A stack of three layers of electrons and holes

Fermions with the Coulomb interaction fill parallel planes, each with density 1/(πr_s²) and a neutralizing background in that plane, with no tunnelling. In Hartree units, we bound the ground-state energy per particle, ε, for d = 2, 4 and 8.

Layer | Height z | Charge | r_s | Flavours | Principal masses
1 | 0 | −1 | 6 | 2 | 5
2 | d | −1 | 6 | 4 | 2, 10
3 | 2d | 1 | 6 | 2 | 2

Bounds on ε are rounded outwards (lower ones down, upper ones up). Gaps and the trial's gain come from the printed numbers.

A layer with ν flavours has kinetic energy at least t = 1/(ν m r_s²), and its Fermi sea has the exchange energy −8/(3π√ν r_s), with m the masses' geometric mean and exchange reduced by the ellipse. From above, each layer is independently a sea, a polarized sea or a crystal (a polarized determinant of Gaussians on a triangular lattice). Let x be its share of the particles.

Layer | Share x | t | Exchange | Best state | Kinetic | Potential
1 | 1/3 | 0.00278 | −0.100 | crystal | 0.0154 | −0.1713
2 | 1/3 | 0.00155 | −0.0680 | crystal | 0.0197 | −0.1688
3 | 1/3 | 0.00694 | −0.100 | crystal | 0.0240 | −0.1624
So Σxt = 0.0038 and ε ≤ −0.147.

From below (Onsager, Lieb–Narnhofer), smear each charge of layer i, and its background, over a ball of radius Rᵢ, and let zᵢⱼ be the layers' distances. By Newton's theorem that can only lower repulsion, and leaves attraction alone if Rᵢ + Rⱼ ≤ zᵢⱼ. The smeared energy is positive, once the self-energies 3x/(5R) are added. A sheet's potential is −2πn|z|, so unsmearing the backgrounds costs xᵢ⟨|zᵢⱼ + h − h′| − zᵢⱼ⟩/r_s,j² for each ordered pair of layers, h and h′ being heights in their balls. Within a layer that's 18xR/(35r_s²). For hollow shells 3/5 and 18/35 become 1/2 and 2/3.

d = 2 | 1 | 2 | 3
R | 3.02 | 1.02 | 0.98
R/r_s | 0.50 | 0.17 | 0.16
self-energy | 0.0662 | 0.1961 | 0.2041
own background | 0.0144 | 0.0049 | 0.0047
Opposite charges about touch for 1–3 (3.02 + 0.98 ≤ 4) and 2–3 (1.02 + 0.98 ≤ 2). The overlap 1–2 (3.02 + 1.02 > 2) costs 0.0015. So ε ≥ 0.0038 − 0.4664 − 0.0240 − 0.0015, which certifies −0.489.

d = 4 | 1 | 2 | 3
R | 5.53 | 1.99 | 2.01
R/r_s | 0.92 | 0.33 | 0.34
self-energy | 0.0362 | 0.1005 | 0.0995
own background | 0.0263 | 0.0095 | 0.0096
Opposite charges about touch for 2–3 (1.99 + 2.01 ≤ 4). The overlap 1–2 (5.53 + 1.99 > 4) costs 0.0019. So ε ≥ 0.0038 − 0.2362 − 0.0454 − 0.0019, which certifies −0.280.

d = 8 | 1 | 2 | 3
R | 6.4 | 4 | 4
R/r_s | 1.1 | 0.67 | 0.67
self-energy | 0.0313 | 0.0500 | 0.0500
own background | 0.0305 | 0.0190 | 0.0190
Opposite charges about touch for 2–3 (4 + 4 ≤ 8). The overlap 1–2 costs less than 0.0001. So ε ≥ 0.0038 − 0.1313 − 0.0685 − 0.0001, which certifies −0.197.

ε ≥ | d = 2 | d = 4 | d = 8
equal shells | −0.515 (R = 1) | −0.284 (R = 2) | −0.196 (R = 4)
unequal shells | −0.421 | −0.256 | −0.194
unequal balls | −0.489 | −0.280 | −0.197
best gap/0.151, the trial's gain over Σxt | 181% | 72% | 31%